A Delsarte–Yudin test of an extended cyclic code of length 64 and dimension 9 over GF(2) as a ground state of 1/r⁶ on S⁶³

N = 512 classical particles lie on the unit sphere in ℝ⁶⁴, and r is the chord between two. The energy E sums 1/r⁶ over all 130816 pairs, and E₀ is its minimum. The candidate is the sequences of length 63 over GF(2) that obey the linear recurrence with characteristic polynomial z⁹ + z⁸ + z² + 1, each followed by its sum, with each symbol replaced by ±1 and the whole vector normalized.

Bounds are rounded outwards (lower ones down, upper ones up). Unlike other decimals, differences from a bound (also as percentages) use its printed value, and shares of the slack are rounded so that they add up.

Words that differ in w places have the inner product 1 − (1/32)w. The code is linear, and listing it gives each word's partners as 3 at w = 22, 63 at w = 26, 126 at w = 30, 126 at w = 32, 126 at w = 34, 63 at w = 38, 3 at w = 42, 1 at w = 64.

With t = x·y = 1 − r²/2, a pair has f(t) = 1/(2 − 2t)³. The zonal polynomials of S⁶³ are P₁ = t, P₂ = (64t² − 1)/63, P₃ = (22t³ − t)/21, P₄ = (1496t⁴ − 132t² + 1)/1365, … Decimals are calculated from unrounded values, and then rounded.
t | partners n | f | P₂ | P₃ | P₄
−1 | 1 | 1/64 | 1 | −1 | 1
−5/16 | 3 | 512/9261 | 1/12 | −35/2048 | 927/532480
−3/16 | 63 | 512/6859 | 5/252 | 29/14336 | −1129/860160
−1/16 | 126 | 512/4913 | −1/84 | 39/14336 | 277/745472
0 | 126 | 1/8 | −1/63 | 0 | 1/1365
1/16 | 126 | 512/3375 | −1/84 | −39/14336 | 277/745472
3/16 | 63 | 512/2197 | 5/252 | −29/14336 | −1129/860160
5/16 | 3 | 512/1331 | 1/12 | 35/2048 | 927/532480
So E/N = ½ Σ n f = 34.3578. The candidate's structure factors S_k = 1 + Σ n P_k are S₁ = 0, S₂ = 0, S₃ = 0, S₄ = 8449/4160, so it's a 3-design. Any configuration's S_k are sums of squares, and for h = Σ c_k P_k,
2E/N = 512c₀ − h(1) + Σ n (f − h) + Σ_(k≥1) c_k S_k.
A bound needs h ≤ f and c₁, c₂, … ≥ 0.

In an ideal 3-design, the 511 partners would have Σt = −1, Σt² = 7, Σt³ = −1. Gauss quadrature puts them at the roots of 149t² + 21t − 2, that is at −0.2061, 0.0651, with weights 126.41, 384.59. Let h touch f nearby. The divided differences of f at −1/5, −1/5, 1/15, 1/15 are
order 0: 125/1728, 125/1728, 3375/21952, 3375/21952
order 1: 625/3456, 120625/395136, 151875/307328
order 2: 184375/395136, 653125/921984
order 3: 0.906672
Newton's products expand as
t + 1/5 = 1/5 + P₁
(t + 1/5)² = 89/1600 + (2/5) P₁ + (63/64) P₂
(t + 1/5)²(t − 1/15) = 61/24000 + (97/1650) P₁ + (21/64) P₂ + (21/22) P₃
So h = 0.136767 + 0.420791 P₁ + 0.756823 P₂ + 0.86546 P₃. The slack f − h = (625/1843968)(t + 1/5)²(t − 1/15)²(4089 − 6470t + 2675t²)/(1 − t)³ is nonnegative on [−1, 1). Hence E₀/N ≥ (512c₀ − h(1))/2 ≈ (512 × 0.136767 − 40375/18522)/2, and
33.922 ≤ E₀/N ≤ 34.358.

These bounds differ by 0.436, which is 45% of the 0.970 saved over random positions. Of the slack, 46.9% comes from t = −1, 0.6% from t = −5/16, 0.1% from t = −3/16, 5.8% from t = −1/16, 3.6% from t = 0, under 0.1% from t = 1/16, 29.7% from t = 3/16 and 13.3% from t = 5/16.

Lower degrees give 31.7 (degree 1, contacts at −0.002) and 32.6 (degree 2, contacts at −1, 0.012).